How strongly can an electron–hole liquid bind?

Electrons of charge −1 and principal masses 1, 1 and 5 neutralize holes of charge 1 and principal masses 0.5, 0.5 and 5, in three dimensions, with Coulomb forces, in Hartree units. Both are fermions, whose numbers of flavours (spins and valleys, electrons first) are (2, 2), (4, 4), (8, 8), (12, 2) or (12, 4). We bound e, the least energy per hole over all numbers of particles.

The ratios of lower to upper bounds come from the printed numbers, and are rounded up.

Freeze one species, and let the other, with ν flavours and density ρ, move among them. By the Lieb–Thirring inequality its kinetic energy is at least K∫ρ^(5/3), with K = 0.3(6π²/(1.456ν))^(2/3)/m, where the geometric mean mass m is 1.71 for electrons and 1.078 for holes. Each step is rounded to the safe side.

Baxter's inequality bounds the whole Coulomb energy by −pΣ1/Dᵢ, Dᵢ being a moving particle's distance to the nearest frozen one, and p = 3. Add and subtract μ for each moving particle. Minimizing over ρ, the well (p/r − μ)₊ around each frozen particle costs at most w/√μ, with w = (π²/2)(0.6/K)^(3/2)p³. So e ≥ −μ − w/√μ.

Flavours | (2, 2) | (4, 4) | (8, 8) | (12, 2) | (12, 4)
electrons move: K | 1.307 | 0.8234 | 0.5187 | 0.3958 | 0.3958
w | 41.45 | 82.88 | 165.8 | 248.7 | 248.7
best μ | 7.55 | 12.0 | 19.0 | 24.9 | 24.9
e ≥ | −22.7 | −36.0 | −57.1 | −74.8 | −74.8
holes move: K | 2.073 | 1.306 | 0.8228 | 2.073 | 1.306
w | 20.75 | 41.50 | 82.97 | 20.75 | 41.50
best μ | 4.76 | 7.55 | 12.0 | 4.76 | 7.55
e ≥ | −14.3 | −22.7 | −36.0 | −14.3 | −22.7

Thomas–Fermi theory keeps the screening. By Teller's theorem its molecules lie above their separate atoms. For an atom of charge z, any screened potential zχ(br)/r with χ(0) = 1 gives E ≥ −1.6π(0.6/K)^(3/2)z^(5/2)I/√b − z²bJ/2, with I = ∫χ^(5/2)dy/√y and J = ∫χ′²dy. The best b turns that into −cz^(7/3)/K.

χ(y) | I, a Beta function | J | c ≤
(1 − y)², cut at 1 | B(1/2, 6) = 0.7388 | 4/3 | 2.376
(1 − y)⁶, cut at 1 | B(1/2, 16) = 0.4466 | 36/11 | 2.291
(1 + y)^(−2) | B(1/2, 9/2) = 0.8590 | 4/5 | 2.216
(1 + y)^(−11/2) | B(1/2, 53/4) = 0.4915 | 121/48 | 2.239

By the Lieb–Oxford inequality, exchange and correlation gain at most 1.64∫ρ^(4/3). A share x of the kinetic energy caps that at 1.64²/(4xK) for each moving particle. So e ≥ −a/(1 − x) − s/x, which at best is −(√a + √s)², with the atoms' a = 2.216/K and s = 0.6724/K. Finally, split H = (T₁ + θV) + (T₂ + (1 − θ)V) to use both kinetic energies. Bounds −A and −B go with the coupling's square, so e ≥ −θ²A − (1 − θ)²B, or −AB/(A + B) at best.

Flavours | (2, 2) | (4, 4) | (8, 8) | (12, 2) | (12, 4)
electrons move: a | 1.696 | 2.692 | 4.273 | 5.599 | 5.599
s | 0.5145 | 0.8167 | 1.297 | 1.699 | 1.699
e ≥ | −4.08 | −6.48 | −10.3 | −13.5 | −13.5
holes move: a | 1.069 | 1.697 | 2.694 | 1.069 | 1.697
s | 0.3244 | 0.5149 | 0.8173 | 0.3244 | 0.5149
e ≥ | −2.58 | −4.09 | −6.48 | −2.58 | −4.09
electrons' θ, by Teller | 0.39 | 0.39 | 0.39 | 0.16 | 0.23
e ≥, both, by Baxter | −8.78 | −14.0 | −22.1 | −12.1 | −17.5
e ≥, both, by Teller | −1.59 | −2.51 | −3.98 | −2.17 | −3.14

From above, distant excitons with a spherical 1s orbital and the direction-averaged reduced mass 15/32 give e ≤ −0.2343. Fermi seas at hole density n give tn^(2/3) − un^(1/3), or −u²/(4t) at best.

Flavours | (2, 2) | (4, 4) | (8, 8) | (12, 2) | (12, 4)
t, kinetic | 4.345 | 2.737 | 1.725 | 3.174 | 2.188
u, exchange | 1.361 | 1.080 | 0.8577 | 1.047 | 0.9105
e ≤, seas | −0.106 | −0.106 | −0.106 | −0.0863 | −0.0947
best lower/best upper | 6.79 | 10.8 | 17.0 | 9.27 | 13.5

So the matter is stable, and its binding is known to within a factor that runs from 6.79 to 17.0.